Which types of cubic operator raise the lower bound

Example 1: hydrazine with its H3–N1–N2–H5 dihedral at 60°, in cc-pVDZ

Hydrazine (H₄N₂, SMILES NN, with its heavy atoms numbered from the left), turned about its N1–N2 bond so that the dihedral H3–N1–N2–H5 is 60° (from 81°). Its nuclei are fixed at these points, in Å:
N1 0.008 −0.713 −0.091
N2 −0.008 0.713 −0.091
H3 −0.455 −1.118 0.725
H4 0.979 −1.012 −0.087
H5 −0.979 1.012 −0.087
H6 0.455 1.118 0.725
We keep 14 electrons in 46 localized RHF/cc-pVDZ orbitals, and freeze 4 core electrons. Filled in Hartree–Fock: 1 = sp(N1), 2 = σ(N1–N2), 3 = σ(N1–H3), 4 = σ(N1–H4), 5 = sp(N2), 6 = σ(N2–H5), 7 = σ(N2–H6). Empty: 8 = σ*(N1–N2), 9 = σ*(N1–H3), 10 = σ*(N1–H4), 11 = σ*(N2–H5), 12 = σ*(N2–H6). Outer (empty, and beyond the valence shells): 13–21 = s, px, py, pz, dxy, dyz, dz², dxz, dx²−y² on N1; 22–30 = s, px, py, pz, dxy, dyz, dz², dxz, dx²−y² on N2; 31–34 = s, px, py, pz on H3; 35–38 = s, px, py, pz on H4; 39–42 = s, px, py, pz on H5; 43–46 = s, px, py, pz on H6.

H is the Hamiltonian in these orbitals, defined by its integrals rounded to doubles, and E₀ is its lowest singlet energy, in this finite basis and not the continuum. Energies are in millihartree, measured from the Hartree–Fock energy, rounded to −111.18272 hartree. Hartree–Fock means the solution that our iterations reach, which need not be the lowest. Bounds are proved, rounding errors included, and other numbers are only computed. The bounds are rounded outwards, and the windows between them come from the printed numbers, as do percentages. A solve can stop short of its optimum, usually by under 0.1 millihartree, so two solves of the same program can differ slightly.

A lower bound L comes from a semidefinite program that writes H − L as a sum of squares, plus terms that vanish at this electron number and spin. The P, Q and G conditions supply the squares O†O in which O is a sum of terms a_p a_q (P), of terms a†_p a†_q (Q), or of terms a†_p a_q and a constant (G). The T2′ condition supplies (C + u)†(C + u) + (C + v)(C + v)†, whose three-body parts cancel. Here C is a sum of cubic terms a†_p a_q a_r, and u and v are sums of single annihilators. We use the doublet part of T2′, in which C has spin ½ and is a sum of terms E_pq a_r, where E_pq = a†_p↑ a_q↑ + a†_p↓ a_q↓. The dual program minimizes the energy over one- and two-electron density matrices that give the vanishing terms a zero mean and no allowed square a negative one. No real state need have these relaxed density matrices. A square's mean is a quadratic form in its coefficients, so each condition says that this form's matrix has no negative eigenvalue. To write it, we normal-order the terms with respect to Hartree–Fock, and count distinct products of spin-orbital operators as orthonormal.

An upper bound comes from a trial state, for which we try two or more choices of orbitals and starting point, suggested by a rough solve with T2′, and keep the most promising. Apart from the bound, we compute the state's second-order perturbation correction, from a random sample of its terms if there are too many to sum.

A selected-CI trial state of about 1.4 million determinants in localized orbitals gives E₀ ≤ −373.9, and second-order perturbation theory would lower its energy by 11.7. P, Q and G give E₀ ≥ −485.7, so the window between the bounds is 111.8 wide.

The whole T2′ matrix has rows for 46³ = 97336 index triples pqr. It gives E₀ ≥ −387.7, a window of 13.8. We now build it up by type, with u and v ranging over all orbitals. We sort the orbitals into classes: n = 1, 5 (filled, on one atom); f = 2–4, 6, 7 (other filled); e = 8–46 (empty). A pattern such as e†ne stands for the terms a†_p a_q a_r with p in e, one of q and r in n and the other in e. Each round tries adding each of several patterns, and keeps the one that gains most. We stop after 11 rounds, or sooner if we have 94% of the whole matrix's gain or fewer than three candidates.

Before trying a change, we find the lowest and the fifth-lowest eigenvalue of the enlarged T2′ matrix at the present relaxed density matrices, in thousandths. A negative eigenvalue is a violation, and any above −0.05 is shown as 0.

We consider the patterns with a class for every index. A round's candidates are those that hold under 45% of all triples and would add something, counting as one any that would add the same triples. If that makes 20 or more, we cut them down to those that would add at least 10% to our triples, or at least 2% of all triples. If there are more than twelve candidates, we make a quick estimate of the lowest eigenvalue with each, and try the seven with the lowest estimates, and four others at random.

Round 1. We try 11 of the 17 candidates.
pattern | new triples | lowest eigenvalue | fifth
n†nf | 40 | 0 | 0
n†fe | 780 | −1.8 | 0
n†ee | 3042 | 0 | 0
f†nf | 100 | −0.1 | 0
f†fe | 1950 | −3.3 | −1.5
f†ee | 7605 | −10.1 | −4.8
e†nn | 156 | 0 | 0
e†nf | 780 | 0 | 0
e†ne | 6084 | −1.8 | −0.8
e†ff | 975 | −1.5 | −0.5
e†fe | 15210 | −6.6 | −3.6
Gains (here and below, from the unrounded bounds), largest first: e†fe 10.8, f†ee 5.8, e†ff 0.53, e†ne 0.32, f†fe 0.31, n†fe 0.03, n†nf 0.00, n†ee 0.00, f†nf 0.00, e†nn 0.00, e†nf 0.00.
We add e†fe, which makes 15210 triples and gives E₀ ≥ −475.0, a window of 101.1.

Round 2, with e†fe. We try 11 of the 16 candidates.
pattern | new triples | lowest eigenvalue | fifth
n†nn | 8 | −3.6 | 0
n†nf | 40 | −1.3 | −0.6
n†fe | 780 | −0.7 | −0.2
n†ee | 3042 | −4.8 | −1.9
f†nn | 20 | −1.2 | −0.4
f†nf | 100 | −4.2 | −1.3
f†ff | 125 | −3.6 | −2.7
f†ee | 7605 | −9.0 | −6.4
e†nf | 780 | −0.6 | −0.2
e†ne | 6084 | −6.1 | −2.8
e†ff | 975 | −2.3 | −1.4
Gains, largest first: f†ee 20.0, e†ne 15.8, n†ee 8.4, f†ff 2.9, f†nf 2.3, e†ff 2.3, n†nf 1.9, f†nn 1.7, n†nn 1.0, n†fe 0.61, e†nf 0.33.
We add f†ee, which makes 22815 triples and gives E₀ ≥ −455.0, a window of 81.1.

Round 3, with e†fe and f†ee. We try 11 of the 15 candidates.
pattern | new triples | lowest eigenvalue | fifth
n†nn | 8 | −6.6 | 0
n†nf | 40 | −1.9 | −0.7
n†ff | 50 | −1.0 | −0.7
n†fe | 780 | −0.9 | −0.4
n†ee | 3042 | −9.7 | −3.3
f†nf | 100 | −5.7 | −1.0
f†ff | 125 | −1.6 | −0.9
f†fe | 1950 | −2.0 | −1.1
e†nn | 156 | −0.3 | −0.1
e†nf | 780 | −0.6 | −0.3
e†ne | 6084 | −6.9 | −2.3
Gains, largest first: n†ee 17.3, e†ne 16.5, n†nn 3.3, f†nf 3.3, f†fe 1.8, f†ff 1.5, n†nf 1.3, n†ff 0.92, n†fe 0.70, e†nf 0.47, e†nn 0.06.
We add n†ee, which makes 25857 triples and gives E₀ ≥ −437.7, a window of 63.8.

Round 4, with e†fe, f†ee and n†ee. We try 11 of the 14 candidates.
pattern | new triples | lowest eigenvalue | fifth
n†nn | 8 | −6.7 | −0.1
n†nf | 40 | −2.6 | −1.4
n†ff | 50 | −1.0 | −0.5
n†fe | 780 | −2.1 | −0.6
f†nn | 20 | −0.4 | −0.2
f†nf | 100 | −4.9 | −0.6
f†ne | 780 | −1.3 | −0.3
f†ff | 125 | −1.4 | −0.8
f†fe | 1950 | −2.6 | −1.4
e†nf | 780 | −0.4 | −0.2
e†ne | 6084 | −6.2 | −1.0
Gains, largest first: e†ne 9.8, f†fe 2.6, f†nf 2.2, n†fe 1.2, f†ff 1.2, f†ne 0.94, n†nn 0.68, n†nf 0.68, n†ff 0.52, e†nf 0.45, f†nn 0.20.
We add e†ne, which makes 31941 triples and gives E₀ ≥ −428.0, a window of 54.1.

Round 5, with e†fe, f†ee, n†ee and e†ne. We try 11 of the 13 candidates.
pattern | new triples | lowest eigenvalue | fifth
n†nn | 8 | −1.4 | −0.1
n†ne | 312 | −0.9 | −0.2
n†ff | 50 | −0.9 | −0.2
n†fe | 780 | −1.3 | −0.3
f†nf | 100 | −1.5 | −1.0
f†ne | 780 | −1.0 | −0.4
f†ff | 125 | −1.6 | −1.1
f†fe | 1950 | −2.1 | −1.0
e†nn | 156 | −0.3 | −0.1
e†nf | 780 | −0.5 | −0.2
e†ff | 975 | −1.2 | −0.8
Gains, largest first: f†fe 2.8, e†ff 2.3, f†ff 1.4, n†fe 1.1, f†nf 1.1, f†ne 1.1, n†ne 0.90, e†nf 0.79, n†ff 0.59, n†nn 0.41, e†nn 0.11.
We add f†fe, which makes 33891 triples and gives E₀ ≥ −425.2, a window of 51.3.

Round 6, with e†fe, f†ee, n†ee, e†ne and f†fe.
pattern | new triples | lowest eigenvalue | fifth
n†nn | 8 | −1.3 | −0.1
n†nf | 40 | −1.0 | −0.4
n†ne | 312 | −1.1 | −0.2
n†ff | 50 | −0.8 | −0.1
n†fe | 780 | −0.7 | −0.1
f†nn | 20 | −0.3 | −0.1
f†nf | 100 | −1.4 | −1.0
f†ne | 780 | −1.1 | −0.5
f†ff | 125 | −2.1 | −1.3
e†nn | 156 | −0.4 | −0.2
e†nf | 780 | −0.5 | −0.2
e†ff | 975 | −1.1 | −0.7
Gains, largest first: e†ff 2.5, f†ff 1.7, f†nf 1.2, f†ne 1.2, e†nf 0.98, n†ne 0.86, n†fe 0.74, n†ff 0.51, n†nf 0.46, f†nn 0.24, e†nn 0.18, n†nn 0.11.
We add e†ff, which makes 34866 triples and gives E₀ ≥ −422.6, a window of 48.7.

Round 7, with e†fe, f†ee, n†ee, e†ne, f†fe and e†ff.
pattern | new triples | lowest eigenvalue | fifth
n†nn | 8 | −1.2 | −0.1
n†nf | 40 | −1.0 | −0.4
n†ne | 312 | −1.0 | −0.2
n†ff | 50 | −0.9 | −0.1
n†fe | 780 | −0.7 | −0.1
f†nn | 20 | −0.3 | −0.1
f†nf | 100 | −1.3 | −0.9
f†ne | 780 | −1.1 | −0.4
f†ff | 125 | −1.8 | −1.2
e†nn | 156 | −0.6 | −0.3
e†nf | 780 | −1.5 | −1.0
Gains, largest first: e†nf 9.5, f†ff 1.7, f†ne 1.6, n†ne 1.1, f†nf 1.1, e†nn 1.1, n†fe 0.85, n†ff 0.54, n†nf 0.46, f†nn 0.26, n†nn 0.13.
We add e†nf, which makes 35646 triples and gives E₀ ≥ −413.2, a window of 39.3.

Round 8, with e†fe, f†ee, n†ee, e†ne, f†fe, e†ff and e†nf.
pattern | new triples | lowest eigenvalue | fifth
n†nn | 8 | −1.2 | −0.3
n†nf | 40 | −1.3 | −0.5
n†ne | 312 | −0.8 | −0.2
n†ff | 50 | −1.0 | −0.2
n†fe | 780 | −0.7 | −0.1
f†nn | 20 | −0.5 | −0.2
f†nf | 100 | −1.6 | −0.8
f†ne | 780 | −1.0 | −0.4
f†ff | 125 | −1.7 | −1.2
e†nn | 156 | −2.0 | −1.1
Gains, largest first: e†nn 12.0, f†ff 1.9, f†ne 1.6, n†ne 1.3, f†nf 1.3, n†fe 0.67, n†ff 0.62, n†nf 0.60, f†nn 0.45, n†nn 0.27.
We add e†nn, which makes 35802 triples and gives E₀ ≥ −401.2, a window of 27.3.

Round 9, with e†fe, f†ee, n†ee, e†ne, f†fe, e†ff, e†nf and e†nn.
pattern | new triples | lowest eigenvalue | fifth
n†nn | 8 | −1.6 | −0.1
n†nf | 40 | −1.2 | −0.7
n†ne | 312 | −0.7 | −0.2
n†ff | 50 | −0.7 | −0.2
n†fe | 780 | −0.8 | −0.1
f†nn | 20 | −0.7 | −0.2
f†nf | 100 | −1.3 | −0.7
f†ne | 780 | −0.9 | −0.3
f†ff | 125 | −1.1 | −0.9
Gains, largest first: f†ff 1.9, f†nf 1.6, n†ne 1.2, n†fe 1.1, f†ne 1.1, n†nf 0.86, n†ff 0.77, n†nn 0.76, f†nn 0.65.
We add f†ff, which makes 35927 triples and gives E₀ ≥ −399.3, a window of 25.4.

Round 10, with e†fe, f†ee, n†ee, e†ne, f†fe, e†ff, e†nf, e†nn and f†ff.
pattern | new triples | lowest eigenvalue | fifth
n†nn | 8 | −1.2 | −0.1
n†nf | 40 | −0.9 | −0.5
n†ne | 312 | −0.7 | −0.1
n†ff | 50 | −0.5 | −0.3
n†fe | 780 | −0.7 | −0.1
f†nn | 20 | −0.6 | −0.2
f†nf | 100 | −1.2 | −0.5
f†ne | 780 | −1.2 | −0.5
Gains, largest first: f†nf 2.1, n†fe 1.3, f†ne 1.3, n†ne 1.1, n†nn 0.90, n†ff 0.84, n†nf 0.78, f†nn 0.51.
We add f†nf, which makes 36027 triples and gives E₀ ≥ −397.2, a window of 23.3.

Round 11, with e†fe, f†ee, n†ee, e†ne, f†fe, e†ff, e†nf, e†nn, f†ff and f†nf.
pattern | new triples | lowest eigenvalue | fifth
n†nn | 8 | −0.9 | 0
n†nf | 40 | −1.0 | −0.1
n†ne | 312 | −0.7 | −0.2
n†ff | 50 | −0.5 | −0.3
n†fe | 780 | −0.9 | −0.1
f†nn | 20 | −0.9 | −0.2
f†ne | 780 | −1.2 | −0.6
Gains, largest first: f†ne 1.7, n†ff 1.3, n†ne 1.0, f†nn 0.96, n†nf 0.68, n†fe 0.68, n†nn 0.45.
We add f†ne, which makes 36807 triples and gives E₀ ≥ −395.5, a window of 21.6.

So 38% of the triples gain 90.2 of the possible 98.0, or 92%.

Example 2: trans-diazene with its H1–N2–N3–H4 dihedral at 180°, in cc-pVDZ

The definitions and methods carry over from above, with every symbol now referring to this example.

trans-diazene (H₂N₂, SMILES [H]/N=N/[H], with its heavy atoms numbered from the left), with its H1–N2–N3–H4 dihedral at 180°. Its nuclei are fixed at these points, in Å:
H1 0.653 −1.206 0
N2 −0.18 −0.59 0
N3 0.18 0.59 0
H4 −0.653 1.206 0
We keep 12 electrons in 36 localized RHF/cc-pVDZ orbitals, and freeze 4 core electrons. Filled in Hartree–Fock: 1 = σ(H1–N2), 2 = sp(N2), 3 = σ(N2–N3), 4 = πz(N2–N3), 5 = sp(N3), 6 = σ(N3–H4). Empty: 7 = σ*(H1–N2), 8 = σ*(N2–N3), 9 = πz*(N2–N3), 10 = σ*(N3–H4). Outer (empty, and beyond the valence shells): 11–14 = s, px, py, pz on H1; 15–23 = s, px, py, pz, dxy, dyz, dz², dxz, dx²−y² on N2; 24–32 = s, px, py, pz, dxy, dyz, dz², dxz, dx²−y² on N3; 33–36 = s, px, py, pz on H4.

Energies are in millihartree, measured from the Hartree–Fock energy, rounded to −110.00673 hartree.

A selected-CI trial state of about 1 million determinants in natural orbitals gives E₀ ≤ −355.1, and second-order perturbation theory would lower its energy by 5.1. P, Q and G give E₀ ≥ −456.9, so the window between the bounds is 101.8 wide.

The whole T2′ matrix has rows for 36³ = 46656 index triples pqr. It gives E₀ ≥ −362.8, a window of 7.7. We now build it up by type, with u and v ranging over all orbitals. We sort the orbitals into classes: d = 19–23, 28–32 (outer d or f); f = 1–6 (filled); e = 7–10 (empty valence); o = 11–18, 24–27, 33–36 (other outer). A pattern such as o†do stands for the terms a†_p a_q a_r with p in o, one of q and r in d and the other in o, and ∗ is any orbital. Each round tries adding each of several patterns, and keeps the one that gains most per new triple.

We consider the patterns with at most one ∗. If there are more than twelve candidates, we make a quick estimate of the lowest eigenvalue with each, and try the seven with the lowest ratio of that to (new triples)^0.6, and four others at random.

Round 1. We try 11 of the 66 candidates.
pattern | new triples | lowest eigenvalue | fifth
d†ff | 360 | −0.4 | 0
d†eo | 1280 | 0 | 0
f†ff | 216 | −4.5 | −1.1
f†fe | 288 | −4.7 | −3.7
f†f∗ | 2376 | −8.3 | −6.3
f†e∗ | 1632 | −9.1 | −4.8
e†df | 480 | 0 | 0
e†ff | 144 | −3.0 | 0
e†fe | 192 | −1.6 | 0
o†d∗ | 9920 | 0 | 0
∗†ff | 1296 | −11.1 | −3.7
Gains (here and below, from the unrounded bounds), largest first: ∗†ff 28.0, f†e∗ 4.1, f†f∗ 3.9, f†fe 1.1, e†ff 0.13, f†ff 0.08, d†ff 0.04, e†fe 0.02, d†eo 0.00, e†df 0.00, o†d∗ 0.00.
We add ∗†ff, which makes 1296 triples and gives E₀ ≥ −428.8, a window of 73.7.

Round 2, with ∗†ff. We try 11 of the 59 candidates.
pattern | new triples | lowest eigenvalue | fifth
d†eo | 1280 | −1.3 | −0.4
f†fe | 288 | −11.8 | −5.2
f†f∗ | 2160 | −13.3 | −6.6
f†e∗ | 1632 | −14.4 | −9.2
e†fe | 192 | −4.9 | −3.3
e†f∗ | 1440 | −7.6 | −5.5
o†df | 1920 | −1.2 | −0.5
o†ee | 256 | −1.0 | −0.4
o†e∗ | 4352 | −3.6 | −1.8
∗†fe | 1728 | −13.2 | −8.0
∗†ee | 576 | −6.3 | −2.9
Gains, largest first: ∗†fe 25.7, f†e∗ 13.2, e†f∗ 12.2, f†f∗ 11.5, o†e∗ 8.5, f†fe 6.0, e†fe 4.9, ∗†ee 2.7, o†df 2.0, d†eo 1.4, o†ee 0.51.
We add e†fe, which makes 1488 triples and gives E₀ ≥ −423.9, a window of 68.8.

Round 3, with ∗†ff and e†fe. We try 11 of the 58 candidates.
pattern | new triples | lowest eigenvalue | fifth
d†eo | 1280 | −1.3 | −0.3
f†do | 1920 | −0.7 | −0.2
f†fe | 288 | −11.8 | −3.7
f†f∗ | 2160 | −13.3 | −5.5
f†e∗ | 1632 | −17.2 | −8.9
e†df | 480 | −3.1 | −2.2
e†f∗ | 1248 | −5.8 | −3.6
∗†dd | 3600 | −2.6 | −0.9
∗†fe | 1536 | −12.5 | −5.7
∗†fo | 6912 | −5.5 | −3.2
∗†ee | 576 | −7.7 | −2.2
Gains, largest first: ∗†fe 20.8, f†e∗ 14.2, ∗†fo 13.0, f†f∗ 10.9, e†f∗ 7.3, f†fe 5.6, ∗†dd 5.0, e†df 3.4, ∗†ee 3.4, d†eo 1.2, f†do 0.59.
We add f†fe, which makes 1776 triples and gives E₀ ≥ −418.4, a window of 63.3.

Round 4, with ∗†ff, e†fe and f†fe. We try 11 of the 56 candidates.
pattern | new triples | lowest eigenvalue | fifth
d†dd | 1000 | −0.7 | −0.5
d†fe | 480 | −3.0 | −1.6
d†o∗ | 8960 | −1.7 | −1.3
f†de | 480 | −2.4 | −0.3
f†e∗ | 1344 | −7.6 | −4.5
e†df | 480 | −2.2 | −0.9
e†fo | 768 | −3.3 | −1.1
e†f∗ | 1248 | −4.6 | −2.0
o†fe | 768 | −1.6 | −1.2
o†fo | 3072 | −3.6 | −1.7
∗†ee | 576 | −2.4 | −1.3
Gains, largest first: d†fe 9.6, f†e∗ 8.6, d†o∗ 7.7, e†f∗ 7.5, o†fe 6.6, o†fo 6.5, d†dd 3.5, e†fo 3.2, e†df 2.9, ∗†ee 2.5, f†de 1.8.
We add d†fe, which makes 2256 triples and gives E₀ ≥ −408.8, a window of 53.7.

Round 5, with ∗†ff, e†fe, f†fe and d†fe. We try 11 of the 54 candidates.
pattern | new triples | lowest eigenvalue | fifth
d†fo | 1920 | −1.5 | −0.8
f†de | 480 | −1.8 | −0.7
f†fo | 1152 | −0.7 | −0.5
f†eo | 768 | −2.3 | −0.9
f†e∗ | 1344 | −6.5 | −4.1
f†oo | 1536 | −2.5 | −0.8
e†df | 480 | −2.1 | −0.9
e†fo | 768 | −3.4 | −1.2
e†f∗ | 1248 | −4.6 | −2.0
o†dd | 1600 | −0.3 | −0.2
∗†ee | 576 | −2.2 | −1.1
Gains, largest first: f†e∗ 8.3, e†f∗ 8.0, e†fo 3.9, d†fo 3.4, e†df 3.1, ∗†ee 3.0, f†fo 2.3, f†de 1.9, f†eo 1.9, f†oo 1.8, o†dd 0.69.
We add e†df, which makes 2736 triples and gives E₀ ≥ −405.7, a window of 50.6.

Round 6, with ∗†ff, e†fe, f†fe, d†fe and e†df. We try 11 of the 51 candidates.
pattern | new triples | lowest eigenvalue | fifth
f†de | 480 | −0.8 | −0.3
f†f∗ | 1872 | −1.2 | −0.7
f†eo | 768 | −2.3 | −1.0
f†e∗ | 1344 | −6.5 | −3.4
f†o∗ | 5376 | −5.6 | −3.0
e†fo | 768 | −3.3 | −1.2
e†e∗ | 896 | −2.7 | −0.8
o†d∗ | 9920 | −1.4 | −1.0
o†fe | 768 | −1.9 | −1.1
o†oo | 4096 | −0.7 | −0.3
∗†ee | 576 | −2.8 | −1.1
Gains, largest first: f†o∗ 10.3, f†e∗ 7.8, o†fe 6.2, o†d∗ 5.5, e†fo 4.9, f†f∗ 4.1, ∗†ee 3.4, f†eo 2.9, o†oo 2.0, e†e∗ 1.8, f†de 1.2.
We add o†fe, which makes 3504 triples and gives E₀ ≥ −399.5, a window of 44.4.

Round 7, with ∗†ff, e†fe, f†fe, d†fe, e†df and o†fe. We try 11 of the 49 candidates.
pattern | new triples | lowest eigenvalue | fifth
d†de | 800 | −1.7 | −0.7
f†do | 1920 | −0.4 | −0.2
f†eo | 768 | −1.9 | −0.8
f†e∗ | 1344 | −5.4 | −2.6
f†oo | 1536 | −2.5 | −1.0
e†fo | 768 | −2.8 | −1.1
e†e∗ | 896 | −3.0 | −0.4
o†dd | 1600 | −0.5 | −0.1
o†de | 1280 | −0.8 | −0.3
o†o∗ | 14336 | −4.0 | −2.5
∗†ee | 576 | −2.9 | −1.4
Gains, largest first: o†o∗ 12.4, f†e∗ 7.0, e†fo 4.8, ∗†ee 4.0, f†oo 3.5, f†eo 2.7, e†e∗ 1.6, d†de 1.2, o†de 1.0, f†do 0.87, o†dd 0.87.
We add ∗†ee, which makes 4080 triples and gives E₀ ≥ −395.5, a window of 40.4.

Round 8, with ∗†ff, e†fe, f†fe, d†fe, e†df, o†fe and ∗†ee. We try 11 of the 47 candidates.
pattern | new triples | lowest eigenvalue | fifth
d†de | 800 | −1.5 | −0.6
d†e∗ | 2080 | −1.9 | −0.8
f†do | 1920 | −0.4 | −0.2
f†eo | 768 | −2.2 | −0.9
f†e∗ | 1248 | −3.5 | −1.5
f†oo | 1536 | −2.6 | −1.1
f†o∗ | 5376 | −5.5 | −3.3
e†fo | 768 | −2.8 | −1.1
o†fo | 3072 | −3.7 | −1.8
o†eo | 2048 | −2.2 | −0.7
∗†df | 3840 | −2.4 | −1.3
Gains, largest first: f†o∗ 11.3, o†fo 10.0, ∗†df 7.5, f†e∗ 5.5, e†fo 5.0, f†oo 3.7, f†eo 3.6, o†eo 1.8, d†e∗ 1.7, d†de 1.0, f†do 0.94.
We add e†fo, which makes 4848 triples and gives E₀ ≥ −390.5, a window of 35.4.

Round 9, with ∗†ff, e†fe, f†fe, d†fe, e†df, o†fe, ∗†ee and e†fo. We try 11 of the 45 candidates.
pattern | new triples | lowest eigenvalue | fifth
d†df | 1200 | −1.9 | −0.7
d†de | 800 | −1.6 | −0.4
d†f∗ | 3120 | −2.5 | −1.2
d†e∗ | 2080 | −2.0 | −0.6
f†dd | 600 | −0.8 | −0.1
f†do | 1920 | −0.3 | −0.2
f†d∗ | 3720 | −2.7 | −1.3
f†eo | 768 | −0.8 | −0.3
f†e∗ | 1248 | −1.7 | −0.8
f†oo | 1536 | −1.6 | −0.5
o†d∗ | 9920 | −1.5 | −1.1
Gains, largest first: d†f∗ 7.2, f†d∗ 6.7, o†d∗ 5.4, d†df 4.5, f†e∗ 3.7, f†oo 2.7, d†e∗ 1.7, f†eo 1.7, f†dd 1.2, d†de 1.0, f†do 0.82.
We add d†df, which makes 6048 triples and gives E₀ ≥ −386.0, a window of 30.9.

Round 10, with ∗†ff, e†fe, f†fe, d†fe, e†df, o†fe, ∗†ee, e†fo and d†df. We try 11 of the 41 candidates.
pattern | new triples | lowest eigenvalue | fifth
d†dd | 1000 | −0.3 | −0.2
d†de | 800 | −1.0 | −0.4
d†e∗ | 2080 | −1.4 | −0.6
f†do | 1920 | −0.3 | −0.1
f†d∗ | 3720 | −2.1 | −0.8
f†e∗ | 1248 | −1.6 | −0.6
f†oo | 1536 | −1.7 | −0.6
f†o∗ | 5376 | −3.0 | −2.0
o†fo | 3072 | −2.5 | −1.6
o†f∗ | 4992 | −2.8 | −1.9
∗†fo | 6144 | −2.9 | −2.0
Gains, largest first: ∗†fo 11.1, o†f∗ 9.6, f†o∗ 9.0, o†fo 8.2, f†d∗ 4.9, f†e∗ 3.5, f†oo 3.4, d†e∗ 1.6, d†de 1.0, f†do 0.71, d†dd 0.38.
We add f†e∗, which makes 7296 triples and gives E₀ ≥ −382.5, a window of 27.4.

Round 11, with ∗†ff, e†fe, f†fe, d†fe, e†df, o†fe, ∗†ee, e†fo, d†df and f†e∗. We try 11 of the 38 candidates.
pattern | new triples | lowest eigenvalue | fifth
d†de | 800 | −0.8 | −0.3
f†d∗ | 3240 | −1.6 | −0.5
f†oo | 1536 | −2.7 | −1.0
f†o∗ | 4608 | −3.1 | −1.6
e†d∗ | 2000 | −0.2 | −0.1
o†fo | 3072 | −2.8 | −1.8
o†f∗ | 4992 | −3.1 | −2.1
o†oo | 4096 | −0.2 | −0.2
∗†dd | 3600 | −0.8 | −0.3
∗†fo | 6144 | −3.1 | −2.2
∗†oo | 9216 | −2.9 | −1.2
Gains, largest first: ∗†fo 11.3, o†f∗ 10.2, o†fo 8.9, f†o∗ 7.7, ∗†oo 5.7, f†oo 4.7, f†d∗ 3.6, ∗†dd 1.5, d†de 0.95, e†d∗ 0.84, o†oo 0.80.
We add f†oo, which makes 8832 triples and gives E₀ ≥ −377.8, a window of 22.7.

So 19% of the triples gain 79.1 of the possible 94.1, or 84%.